Rydberg blockade on a 19-site patch of the maple-leaf lattice, at detuning Δ = 0

19 atoms sit on a triangular grid of spacing 1 (dots are empty):
 1   2   .   3   .
   4   5   .   6   7
 .   8   9  10  11
  12  13  14  15   .
 .   .   .  16  17
   .   .  18  19   .
A radius of 1.3 blockades 34 pairs. No such pair may be doubly excited. In units of half the Rabi frequency, H = −Σ σˣᵢ − Δk on the allowed configurations, where k counts excited atoms and Δ = 0. Bound the lowest energy E₀.

Bounds, including those on Hψ/ψ, ⟨k⟩ and the cliques' levels, are rounded outwards (lower ones down, upper ones up). Widths come from the printed bounds.

Keeping the blockade only inside the cliques {1,2,4}, {3}, {5,9}, {6,7,11}, {8,12,13}, {10,14,15}, {16,18,19}, {17} enlarges the space, which can only lower the energy. Each clique is then a superatom whose drive grows as √size, with lowest level −√3 > −1.733, −√2 > −1.415 and −√1 = −1, so E₀ ≥ −5×1.733 − 1.415 − 2×1 = −12.08.

Off-diagonal elements are ≤ 0, so E₀ ≥ min Hψ/ψ for any ψ > 0 (Barta). The N(k) configurations with k excitations leave at most F(k) atoms free to be excited. Take ψ = 0.63ᵏ. Then Hψ/ψ (last column) is lowest for an excited set that leaves the most free:
k | N | such a set | its free atoms | F | −k/0.63 − 0.63F ≥
0 | 1 | {} | {1…19} | 19 | −11.97
1 | 19 | {3} | {1,2,4,5,7…19} | 17 | −12.3
2 | 137 | {3,7} | {1,2,4,5,8,9,10,12…19} | 15 | −12.63
3 | 478 | {1,3,7} | {5,8,9,10,12…19} | 12 | −12.33
4 | 855 | {3,7,17,18} | {1,2,4,5,8,9,10,12,13,14} | 10 | −12.65
5 | 776 | {1,3,5,7,12} | {10,14…19} | 7 | −12.35
6 | 345 | {1,3,5,7,10,12} | {16,17,18,19} | 4 | −12.05
7 | 67 | {1,3,5,7,10,17,18} | {12,13} | 2 | −12.38
8 | 4 | {1,3,5,7,10,12,17,18} | {} | 0 | −12.7
So this ψ gives E₀ ≥ −12.70. From above, ψ = 0.55ᵏ weights the rows by N×0.3025ᵏ ≈ 1, 5.75, 12.5, 13.2, 7.16, 1.97, 0.264, 0.0155, 0.000280. The unrounded weights give ⟨k⟩ ≥ 2.640, so E₀ ≤ −(2/0.55)⟨k⟩ ≤ −9.60.

Now let ψ be any function of k. Barta gives E₀ ≥ −12.43 if every ratio r(k) = ψ(k+1)/ψ(k) has F(k)r(k) ≤ 12.43 − k/r(k−1). Rounding each down:
  r(0) = 12.43/19 → 0.6542
  r(1) = (12.43 − 1/0.6542)/17 → 0.6412
  r(2) = (12.43 − 2/0.6412)/15 → 0.6207
  r(3) = (12.43 − 3/0.6207)/12 → 0.633
  r(4) = (12.43 − 4/0.633)/10 → 0.611
  r(5) = (12.43 − 5/0.611)/7 → 0.6066
  r(6) = (12.43 − 6/0.6066)/4 → 0.6347
  r(7) = (12.43 − 7/0.6347)/2 → 0.7005
and finally 12.43 − 8/0.7005 ≈ 1.0 ≥ 0. This is a tridiagonal eigenproblem with squared off-diagonals (k+1)F(k) = 19, 34, 45, 48, 50, 42, 28, 16. Rayleigh's upper bound replaces F(k) by its mean (k+1)N(k+1)/N(k), giving 19, 2²×137/19 ≈ 28.8, 3²×478/137 ≈ 31.4, 4²×855/478 ≈ 28.6, 5²×776/855 ≈ 22.7, 6²×345/776 ≈ 16.0, 7²×67/345 ≈ 9.52, 8²×4/67 ≈ 3.82.

Barta's and Rayleigh's bounds, each optimized separately, with parameters counted after symmetry and widths relative to the 9.9899 that driving provably gains:
  ψ(k), from the two tridiagonal eigenvalues (8 parameters): [−12.4271, −9.6274], 28%
  a factor per excited atom (19 parameters, 0.1 s): [−11.4295, −9.9529], 15%
  × a function of k (26 parameters, 0.1 s): [−11.0006, −9.9585], 10%
  × a factor per free atom (40 parameters, 0.8 s): [−10.1542, −9.9882], 1.7%
  × pair factors at distance 2 in the blockade graph (73 parameters, 5 s): [−10.0739, −9.9888], 0.85%
  eigenvector (all 2682 configurations): [−9.9900, −9.9899]

Eigenvectors also give E₀ ≥ −9.2462 at Δ = −0.25 and −10.8282 at 0.25. By concavity in Δ, the ground state's ⟨k⟩ lies between 4(9.9899 − 9.2462) = 2.9748 and 4(10.8282 − 9.9899) = 3.3532.